15 free fermions in a floor plan of eleven rectangles

· · A B ·
C · D E ·
F G H I J
· · K · ·

The lettered columns are 3, 1, 2, 2 and 1 wide, and the rows, from the top, 2, 1, 3 and 2 high. Spinless fermions fill the lowest 15 levels λₙ of the continuum −∇² in their union, which has hard walls. Bound each level and the total energy. What would spin change?

Bounds are rounded outwards (lower ones down, upper ones up). Gaps and percentages come from the printed bounds.

With area 46, the Li–Yau bound on the sum is 2π×15²/46 ≥ 30.73. Cutting the region into rectangles, and freeing each side that isn't entirely wall, lowers every level. A rectangle's levels are π² times the sum of (half-waves/length)² along x and y:

piece | size | hard on | levels/π²
ABDE | 4×3 | left, right, top | (1/4)² + (1/6)² = 13/144; (1/2)² + (1/6)² = 5/18; (1/4)² + (1/2)² = 5/16; too high: (1/2)² + (1/2)² = 1/2
CF | 3×4 | left, bottom, top | (1/6)² + (1/4)² = 13/144; (1/6)² + (1/2)² = 5/18; (1/2)² + (1/4)² = 5/16; too high: (1/2)² + (1/2)² = 1/2
GHIJ | 6×3 | right | (1/12)² + 0 = 1/144; (1/4)² + 0 = 1/16; (1/12)² + (1/3)² = 17/144; (1/4)² + (1/3)² = 25/144; (5/12)² + 0 = 25/144; (5/12)² + (1/3)² = 41/144; (7/12)² + 0 = 49/144; (1/12)² + (2/3)² = 65/144; (7/12)² + (1/3)² = 65/144; too high: (1/4)² + (2/3)² = 73/144
K | 2×2 | left, right, bottom | (1/2)² + (1/4)² = 5/16; too high: (1/2)² + (3/4)² = 13/16

Hard partitions raise every level:

piece | size | levels/π²
ABDE | 4×3 | (1/4)² + (1/3)² = 25/144; (1/2)² + (1/3)² = 13/36; (1/4)² + (2/3)² = 73/144; (3/4)² + (1/3)² = 97/144; too high: (1/2)² + (2/3)² = 25/36
C | 3×1 | too high: (1/3)² + 1 = 10/9
FGHIJ | 9×3 | (1/9)² + (1/3)² = 10/81; (2/9)² + (1/3)² = 13/81; (1/3)² + (1/3)² = 2/9; (4/9)² + (1/3)² = 25/81; (5/9)² + (1/3)² = 34/81; (1/9)² + (2/3)² = 37/81; (2/9)² + (2/3)² = 40/81; (1/3)² + (2/3)² = 5/9; (2/3)² + (1/3)² = 5/9; (4/9)² + (2/3)² = 52/81; too high: (7/9)² + (1/3)² = 58/81
K | 2×2 | (1/2)² + (1/2)² = 1/2; too high: (1/2)² + 1 = 5/4

Crouzeix–Raviart levels μₙ on triangles of diameter at most h give 1/λₙ ≤ 1/μₙ + (0.1893h)² (Liu). This proves λ₂₁ ≥ 7.44, which lets the Lehmann–Goerisch method turn 20 piecewise polynomial Ritz functions into lower bounds. Level by level, there are four lower bounds and two upper ones:

n | ≥ cut | ≥ enclosing 9×8 box | ≥ Liu | ≥ Lehmann | ≤ Ritz | ≤ partitioned
1 | 0.068 | 0.276 | 0.684 | 0.69107 | 0.69108 | 1.219
2 | 0.616 | 0.641 | 1.159 | 1.16914 | 1.16915 | 1.585
3 | 0.891 | 0.738 | 1.482 | 1.49518 | 1.49519 | 1.714
4 | 0.891 | 1.104 | 1.782 | 1.79899 | 1.79901 | 2.194
5 | 1.165 | 1.250 | 2.571 | 2.60435 | 2.60437 | 3.047
6 | 1.713 | 1.509 | 2.661 | 2.69615 | 2.69618 | 3.565
7 | 1.713 | 1.713 | 3.027 | 3.06175 | 3.06177 | 4.143
8 | 2.741 | 1.875 | 3.344 | 3.38632 | 3.38634 | 4.509
9 | 2.741 | 2.103 | 3.568 | 3.62122 | 3.62125 | 4.874
10 | 2.810 | 2.484 | 3.856 | 3.91411 | 3.91415 | 4.935
11 | 3.084 | 2.566 | 4.315 | 4.38837 | 4.38841 | 5.004
12 | 3.084 | 2.589 | 4.668 | 4.74783 | 4.74796 | 5.484
13 | 3.084 | 2.954 | 5.073 | 5.17079 | 5.17088 | 5.484
14 | 3.358 | 3.200 | 5.206 | 5.30182 | 5.30194 | 6.337
15 | 4.455 | 3.337 | 5.734 | 5.85643 | 5.85703 | 6.649

Below, bracketing sums the cut and partitioned columns, and the finer Liu row and the last row sum theirs. The other rows are separate runs. Rows with a polynomial degree use Lehmann–Goerisch and Ritz, on meshes that are plain or graded towards the re-entrant corners. Liu's totals are compared with the last upper bound.

method | size | total ≥ | total ≤ | gap/upper | time
bracketing | 4 and 4 pieces | 32.4 | 60.8 | 47% | –
Liu, h = 1.0 | 372 edges | 40.72 | – | 18% | 40 ms
Liu, h = 0.25 | 6240 edges | 49.13 | – | 1.6% | 0.6 s
degree 2 | 109 functions | no bound, as Ritz value 20 is 8.246 | 53.66 | – | 7 ms
degree 3 | 262 functions | 48.9 | 50.3 | 2.8% | 30 ms
degree 3, graded | 790 functions | 49.51 | 50.06 | 1.1% | 60 ms
degree 5, graded | 3766 functions | 49.9035 | 49.9048 | 0.0026% | 0.3 s

With spin ½, the 15 particles can share orbitals.

up, down | lower | upper | share of the polarized energy
14, 1 | 44.738 | 44.739 | 90%
13, 2 | 40.605 | 40.606 | 81%
12, 3 | 36.929 | 36.931 | 74%
11, 4 | 33.981 | 33.982 | 68%
10, 5 | 32.197 | 32.198 | 65%
9, 6 | 30.979 | 30.980 | 62%
8, 7 | 30.419 | 30.420 | 61%